A particle in a polyomino of 21 squares

A B C D ·
E F G H ·
I J K L M
N O P Q ·
R S T U ·

A to U are unit squares. Bound the lowest eigenvalue λ of the continuum −∇² in the lettered region, with ψ = 0 on its walls. Which shared edges matter most to the lower bound?

Bounds are rounded outwards (lower ones down, upper ones up). Gaps, losses and percentages come from the printed bounds.

Enlarging the region lowers λ, so the enclosing 5×5 box gives λ ≥ π²(1/25 + 1/25) ≥ 0.7895. Rounding it into a disc of the same area 21 also lowers it (Faber–Krahn), so λ ≥ 2.4048²π/21 ≥ 0.8651. Along a wall-to-wall chord of length ℓ, the kinetic energy is at least π²/ℓ² per unit probability. Summed over the axis-parallel chords through a point, 1/ℓ² is 1/25 + 1/25 = 2/25 in I, J, K and L; 1/25 + 1/16 = 41/400 in A, B, C, D, E, F, G, H, N, O, P, Q, R, S, T and U; 1/25 + 1 = 26/25 in M. So λ ≥ 2π²/25 ≥ 0.7895.

The inscribed 4×5 rectangle ABCDEFGHIJKLNOPQRSTU gives λ ≤ 41π²/400 ≤ 1.012. A better trial state mixes the normalized ground states of two rectangles, each extended by zero: u₁ on ABCDEFGHIJKLNOPQRSTU (4×5, level 1.012) and u₂ on IJKLM (5×1, level 10.27). Where they overlap, (∫uᵢuⱼ, ∫∇uᵢ·∇uⱼ) is (0.524, 0.415) for u₁u₂. These are rounded to the safe side, and ψ = 100u₁ + u₂ has ∫ψ² ≥ 10105.8 and ∫|∇ψ|² ≤ 10213.27, so λ ≤ 1.011.

Hersch's method gives each shared edge its own number p, and adds p∫ψ² over that edge to the energy on one side and −p∫ψ² on the other, which changes nothing in total. Each square then separates into intervals with these Robin coefficients at their ends (∞ at walls), and λ is at least the lowest square's level. The table gives each interval's two coefficients and its ground state, with rounded constants and coordinates measured within the square, and adds up the exact levels, each rounded down.

square | x ends: ground state | y ends: ground state | level ≥
A | (∞, −0.796): sin(0.767x) | (−0.865, ∞): sin(0.628(1−y)) | 0.5876 + 0.3942 = 0.9818
B | (0.796, −0.027): cos(0.768x − 0.80) | (−0.866, ∞): sin(0.626(1−y)) | 0.5899 + 0.3913 = 0.9812
C | (0.027, 0.777): cos(0.803x − 0.034) | (−0.885, ∞): sin(0.581(1−y)) | 0.6443 + 0.3371 = 0.9814
D | (−0.777, ∞): sin(0.800(1−x)) | (−0.883, ∞): sin(0.586(1−y)) | 0.6399 + 0.3428 = 0.9827
E | (∞, −0.796): sin(0.767x) | (−0.204, 0.865): cos(0.629y + 0.31) | 0.5876 + 0.3951 = 0.9827
F | (0.796, −0.029): cos(0.766x − 0.80) | (−0.205, 0.866): cos(0.628y + 0.32) | 0.5874 + 0.3942 = 0.9816
G | (0.029, 0.679): cos(0.764x − 0.038) | (−0.21, 0.885): cos(0.630y + 0.32) | 0.5841 + 0.3972 = 0.9813
H | (−0.679, ∞): sin(0.950(1−x)) | (−0.421, 0.883): sin(0.280(1−y) + 0.31) | 0.9034 + 0.0781 = 0.9815
I | (∞, −0.796): sin(0.767x) | (0.204, 0.204): cos(0.628y − 0.31) | 0.5876 + 0.3944 = 0.9820
J | (0.796, −0.031): cos(0.765x − 0.81) | (0.205, 0.205): cos(0.630y − 0.31) | 0.5849 + 0.3963 = 0.9812
K | (0.031, 0.662): cos(0.758x − 0.041) | (0.21, 0.21): cos(0.637y − 0.32) | 0.5752 + 0.4057 = 0.9809
L | (−0.662, 2.996): sin(0.443(1−x) + 0.15) | (0.421, 0.421): cos(0.887y − 0.44) | 0.1960 + 0.7861 = 0.9821
M | (−2.996, ∞): sinh(2.98(1−x)) | (∞, ∞): sin(πy) | −8.8840 + 9.8696 = 0.9856
N | (∞, −0.796): sin(0.767x) | (0.865, −0.204): cos(0.629y − 0.94) | 0.5876 + 0.3951 = 0.9827
O | (0.796, −0.029): cos(0.766x − 0.80) | (0.866, −0.205): cos(0.628y − 0.94) | 0.5874 + 0.3942 = 0.9816
P | (0.029, 0.679): cos(0.764x − 0.038) | (0.885, −0.21): cos(0.630y − 0.95) | 0.5841 + 0.3972 = 0.9813
Q | (−0.679, ∞): sin(0.950(1−x)) | (0.883, −0.421): sin(0.280y + 0.31) | 0.9034 + 0.0781 = 0.9815
R | (∞, −0.796): sin(0.767x) | (∞, −0.865): sin(0.628y) | 0.5876 + 0.3942 = 0.9818
S | (0.796, −0.027): cos(0.768x − 0.80) | (∞, −0.866): sin(0.626y) | 0.5899 + 0.3913 = 0.9812
T | (0.027, 0.777): cos(0.803x − 0.034) | (∞, −0.885): sin(0.581y) | 0.6443 + 0.3371 = 0.9814
U | (−0.777, ∞): sin(0.800(1−x)) | (∞, −0.883): sin(0.586y) | 0.6399 + 0.3428 = 0.9827

Hence λ ≥ 0.9809, set by K. Subdividing tightens this. Each row below uses the optimal p on its grid for the lower bound, and Rayleigh–Ritz with piecewise biquadratic functions for the upper one. Graded parts grow as 1:3:5:… from both ends.

parts per side | numbers p | functions | lower | upper | gap/upper | time
1 | 32 | 65 | 0.9815 | 0.9941 | 1.3% | 7 ms
2 equal | 148 | 297 | 0.9842 | 0.9925 | 0.84% | 10 ms
4 equal | 632 | 1265 | 0.9877 | 0.9918 | 0.41% | 50 ms
8 equal | 2608 | 5217 | 0.9896 | 0.9915 | 0.19% | 0.2 s
8 graded | 2608 | 5217 | 0.99044 | 0.99127 | 0.084% | 0.2 s
16 graded | 10592 | 21185 | 0.99099 | 0.99124 | 0.025% | 1.1 s

The certificate's 0.9809 closes 92% of the gap between Faber–Krahn's 0.8651 and the upper bound 0.99124.

The undivided squares give 0.9815 with optimal p. Here one edge at a time is held at p = 0, a plain Neumann cut, and the others are re-optimized.

edge | size of its best p | λ ≥ | loss
L–M | 3.00 | 0.9070 | 0.0745
I–J | 0.80 | 0.9084 | 0.0731
K–L | 0.66 | 0.9192 | 0.0623
C–G or P–T | 0.89 | 0.9248 | 0.0567
B–F or O–S | 0.87 | 0.9296 | 0.0519
E–F or N–O | 0.80 | 0.9318 | 0.0497
G–H or P–Q | 0.68 | 0.9387 | 0.0428
G–K or K–P | 0.21 | 0.9709 | 0.0106
D–H or Q–U | 0.88 | 0.9710 | 0.0105
H–L or L–Q | 0.42 | 0.9719 | 0.0096
F–J or J–O | 0.21 | 0.9719 | 0.0096
A–E or N–R | 0.87 | 0.9722 | 0.0093
C–D or T–U | 0.78 | 0.9737 | 0.0078
A–B or R–S | 0.80 | 0.9739 | 0.0076

No other edge costs more than the last row.